Blume–Capel model on the square-hexagon-dodecagon lattice, with J₁, J₁′, J₂, J₃, h and D

The infinite square-hexagon-dodecagon lattice has sites (1,−4), (3,−4), (4,−3), (4,−1), (−4,1), (3,1), (4,2), (−4,3), (1,3), (−3,4), (−1,4), (2,4), repeated with periods (5,5) and (−5,10), with metric R² = x² + xy + y². Each site has a spin S = 0 or ±1, and H = Σ J SᵢSⱼ + Σ D Sᵢ² − Σ h Sᵢ, counting each pair once, with couplings labelled by symmetry class.

class | R² | example | pairs per site
1 | 3 | (3,1) to (4,2) | 1/2
1′ | 3 | (4,−1) to (3,1) | 1/2
2 | 4 | (3,1) to (1,3) | 1/2
3 | 7 | (4,2) to (1,3) | 1/2

Bound the ground-state energy per site, E₀, for (J₁, J₁′, J₂, J₃, h, D) = (−12, 12, 3, 3, 1, 5), (−12, 12, 7, −10, 10, 9) and (3, −2, 1, 1, 3, 2).

With spatial averages M = ⟨S⟩, Q = ⟨S²⟩ and C = ⟨SᵢSⱼ⟩, the energy per site is E = (1/2)J₁C₁ + (1/2)J₁′C₁′ + (1/2)J₂C₂ + (1/2)J₃C₃ − hM + DQ. An inequality that holds in every state of a small cluster can be averaged over all the cluster's symmetry images. That makes it a linear constraint on these moments in any configuration, periodic or not. Below, a, b, c, … are the values on a cluster's sites, in order, and brackets give the classes of their pairs. Each step adds a constraint that the last optimum violates, and minimizes E again. The steps were picked from a wider search, with the final certificate known.

For (−12, 12, 3, 3, 1, 5), E = −M + 5Q − 6C₁ + 6C₁′ + (3/2)C₂ + (3/2)C₃. Term by term, E ≥ −16 at the moments (M, Q, C₁, C₁′, C₂, C₃) = (1, 0, 1, −1, −1, −1).
On the site a (3,1), the integer N = a has ⟨N⟩ = M and ⟨N²⟩ = Q, so N(N−1) ≥ 0 gives L₁ = −M + Q ≥ 0. It was −1 at the last optimum; now linear programming gives E ≥ −15 at (0, 0, 1, −1, −1, −1).
On (4,2), (1,3) [in class 3], (a+b)(a+b+1) ≥ 0 gives L₂ = M + Q + C₃ ≥ 0. It was −1; now E ≥ −27/2 at (0, 0, 1, −1, −1, 0).
On (4,−1), (3,1) [in class 1′], (a+b)(a+b−1) ≥ 0 gives L₃ = −M + Q + C₁′ ≥ 0. It was −1; now E ≥ −11 at (−1, 0, 1, −1, −1, 1).
On (3,1), (1,3) [in class 2], (a+b)(a+b+1) ≥ 0 gives L₄ = M + Q + C₂ ≥ 0. It was −2; now E ≥ −10 at (0, 1, 1, −1, −1, −1).
On the 5-site cluster a (4,−1), b (7,−1), c (3,1), d (6,1), e (4,2), add these lines, whose means follow the arrows:
  2(b² + d²) + c² + e² → 6Q
  −2ce − 4bd → −6C₁
  2de + ac → 3C₁′
  ab − be → 0, in a further class 4, with R² = 9
Over 3⁵ states the least sum is −1, so L₅ = 1 + 6Q − 6C₁ + 3C₁′ ≥ 0. It was −2; now E ≥ −8 at (0, 1, 2/3, −1, −1, −1).
On the rectangle a (3,1), b (4,2), c (1,3), d (2,4) [ab, cd in class 1; ac, bd in 2; ad, bc in 3], N = a+b+c+d has ⟨N⟩ = 4M and ⟨N²⟩ = 4Q + 4C₁ + 4C₂ + 4C₃, so N(N−1) ≥ 0 gives L₆ = −M + Q + C₁ + C₂ + C₃ ≥ 0. It was −1/3; now E ≥ −68/9 at (−1/9, 1, 2/3, −1, −8/9, −8/9).
On the sites of L₆, N = a+b+c+d has ⟨N⟩ = 4M and ⟨N²⟩ = 4Q + 4C₁ + 4C₂ + 4C₃, so N(N+1) ≥ 0 gives L₇ = M + Q + C₁ + C₂ + C₃ ≥ 0. It was −2/9; now E ≥ −15/2 at (0, 1, 2/3, −1, −1, −2/3).
On the sites of L₅, add:
  −ce − 2bd → −3C₁
  2de + ac → 3C₁′
  ab − be → 0, in class 4
Over 3⁵ states the least sum is −4, so L₈ = 4 − 3C₁ + 3C₁′ ≥ 0. It was −1; now E ≥ −55/9 at (0, 7/9, 5/9, −7/9, −7/9, −5/9).
On the sites of L₅, add:
  2(d² + e²) + a² + c² → 6Q
  −ce − 2bd → −3C₁
  4de + 2ac → 6C₁′
  ab − be → 0, in class 4
Over 3⁵ states the least sum is −1, so L₉ = 1 + 6Q − 3C₁ + 6C₁′ ≥ 0. It was −2/3; now E ≥ −73/12 at (0, 5/6, 2/3, −2/3, −5/6, −2/3).
The certificate is E + 73/12 = (13/24)L₅ + (5/4)L₆ + (1/4)L₇ + (11/8)L₈ + (1/24)L₉, in which no term is negative. From above, a search of periodic cells suggests S = 0 at (3,1), (2,4); S = −1 at (4,−3), (6,1), (1,3), (−3,4), (1,6); otherwise S = +1, with periods (5,5), (−5,10) (12-site cell). Per cell SᵢSⱼ sums to 4 over 6, −4 over 6, −4 over 6 and −5 over 6 pairs, and the moments are (0, 5/6, 2/3, −2/3, −2/3, −5/6), so E₀ = −73/12.
Relative to the ordering energy (a uniformly random configuration’s energy minus this one’s), 10/3 + 73/12 = 113/12, the gap went 105%, 95%, 79%, 52%, 42%, 20%, 16%, 15%, 0.29%, 0, and dropping one constraint reopens it to 11% (L₅), 8.6% (L₆), 0.29% (L₇), 9.7% (L₈) or 0.29% (L₉).

For (−12, 12, 7, −10, 10, 9), E = −10M + 9Q − 6C₁ + 6C₁′ + (7/2)C₂ − 5C₃. With L₁ to L₉, E ≥ −31/2 at (1, 1, 1, 0, −1, 1).
On the sites of L₄, (a+b)(a+b−1) ≥ 0 gives L₁₀ = −M + Q + C₂ ≥ 0. It was −1; now E ≥ −12 at (1, 1, 1, 0, 0, 1).
On the sites of L₃, (a+b−1)(a+b−2) ≥ 0 gives L₁₁ = 1 − 3M + Q + C₁′ ≥ 0. It was −1; now E ≥ −100/9 at (5/9, 1, 1, −1/3, −4/9, 1).
On the sites of L₃, −a − b + ab ≥ −1 in all 3² states, so L₁₂ = 1 − 2M + C₁′ ≥ 0. It was −4/9; now E ≥ −29/3 at (2/3, 2/3, 1, 1/3, 0, 1).
On the sites of L₂, (b−a)(b−a−1) ≥ 0 gives L₁₃ = Q − C₃ ≥ 0. It was −1/3, but (1/3, 1, 1, −1/3, −2/3, 1) still reaches −29/3.
On the sites of L₆, N = a−b+c−d has ⟨N⟩ = 0 and ⟨N²⟩ = 4Q − 4C₁ + 4C₂ − 4C₃, so N(N−1) ≥ 0 gives L₁₄ = Q − C₁ + C₂ − C₃ ≥ 0. It was −5/3; now E ≥ −14/3 at (1/2, 1/2, 2/3, 0, 2/3, 1/2).
On the sites of L₅, add:
  e − 2b − 5(a + c) → −11M
  3(a² + c²) + 2(b² + d²) + e² → 11Q
  −2ce − 4bd → −6C₁
  6ac + 2de → 8C₁′
  4ab − 2(ae + be) → 0, in class 4
  2bc − 2ad → 0, in a further class 5, with R² = 12
Over 3⁵ states the least sum is −2, so L₁₅ = 2 − 11M + 11Q − 6C₁ + 8C₁′ ≥ 0. It was −2; now E ≥ −73/18 at (4/9, 8/9, 1, −1/9, 1, 8/9).
On the sites of L₅, add:
  −(a + d + e) → −3M
  5d² + 4b² + 3e² + 2c² + a² → 15Q
  −4ce − 8bd → −12C₁
  4de + 2ac → 6C₁′
  2ab − 2be → 0, in class 4
Over 3⁵ states the least sum is 0, so L₁₆ = −M + 5Q − 4C₁ + 2C₁′ ≥ 0. It was −2/9; now E ≥ −4 at (3/4, 3/4, 1, 1/2, 1, 3/4).
The certificate is E + 4 = (7/2)L₁₂ + (3/2)L₁₃ + (7/2)L₁₄ + (1/4)L₁₅ + (1/4)L₁₆. Take S = 0 at (4,−1), (1,6); S = −1 at (6,1), (8,1), (−3,4), (−1,4); otherwise S = +1, with periods (5,5), (−5,10) (12-site cell). Per cell SᵢSⱼ sums to 4 over 6, −4 over 6, 4 over 6 and 5 over 6 pairs, and the moments are (1/6, 5/6, 2/3, −2/3, 2/3, 5/6), so E₀ = −4.
Relative to the ordering energy, 6 + 4 = 10, the gap went 115%, 80%, 71%, 57%, 57%, 6.7%, 0.56%, 0, and dropping one constraint reopens it to 15% (L₁₂), 5.8% (L₁₃), 57% (L₁₄), 2.5% (L₁₅) or 0.56% (L₁₆).

For (3, −2, 1, 1, 3, 2), E = −3M + 2Q + (3/2)C₁ − C₁′ + (1/2)C₂ + (1/2)C₃. With L₁ to L₁₆, E ≥ −3 at (1, 1, −1, 1, 0, 1).
On (3,1), (4,2) [in class 1], (a+b)(a+b−1) ≥ 0 gives L₁₇ = −M + Q + C₁ ≥ 0. It was −1; now E ≥ −2 at (1, 1, 0, 1, 0, 0).
On the sites of L₂, (a+b−1)(a+b−2) ≥ 0 gives L₁₈ = 1 − 3M + Q + C₃ ≥ 0. It was −1; now E ≥ −13/8 at (3/4, 1, −1/4, 1, −1/4, 1/4).
On the sites of L₂, −a − b + ab ≥ −1 in all 3² states, so L₁₉ = 1 − 2M + C₃ ≥ 0. It was −1/4; now E ≥ −3/2 at (1, 1, 0, 1, 0, 1).
On the sites of L₆, N = a+b+c+d has ⟨N⟩ = 4M and ⟨N²⟩ = 4Q + 4C₁ + 4C₂ + 4C₃, so (N−1)(N−2) ≥ 0 gives L₂₀ = 1 − 6M + 2Q + 2C₁ + 2C₂ + 2C₃ ≥ 0. It was −1; now E ≥ −5/4 at (1, 1, 0, 1, 1/2, 1).
On the regular hexagon a (6,−2), b (4,−1), c (7,−1), d (3,1), e (6,1), f (4,2), add:
  −3(a + b + c + d + e + f) → −18M
  3(a² + b² + c² + d² + e² + f²) → 18Q
  4(ab + ce + df) → 12C₁
  −4(ac + bd + ef) → −12C₁′
Over 3⁶ states the least sum is −4, so L₂₁ = 2 − 9M + 9Q + 6C₁ − 6C₁′ ≥ 0. It was −4; now E ≥ −7/12 at (43/48, 1, 29/96, 19/24, 3/32, 19/24).
The certificate is E + 7/12 = (1/4)L₂₀ + (1/6)L₂₁. Take S = +1 at (4,−3), (6,1), (4,2), (1,3), (−1,4); otherwise S = 0, with periods (5,5), (−5,10) (12-site cell). Per cell SᵢSⱼ sums to 0 over 6, 2 over 6, 0 over 6 and 2 over 6 pairs, and the moments are (5/12, 5/12, 0, 1/3, 0, 1/3), so E₀ = −7/12.
Relative to the ordering energy, 4/3 + 7/12 = 23/12, the gap went 126%, 74%, 54%, 48%, 35%, 0, and dropping one constraint reopens it to 22% (L₂₀) or 35% (L₂₁). In this structure (1,8) and its periodic copies can each change at no cost, and no two share a term, so the residual entropy is at least (1/12) ln 2 per site.

The searches whose results were kept took 0.4 s.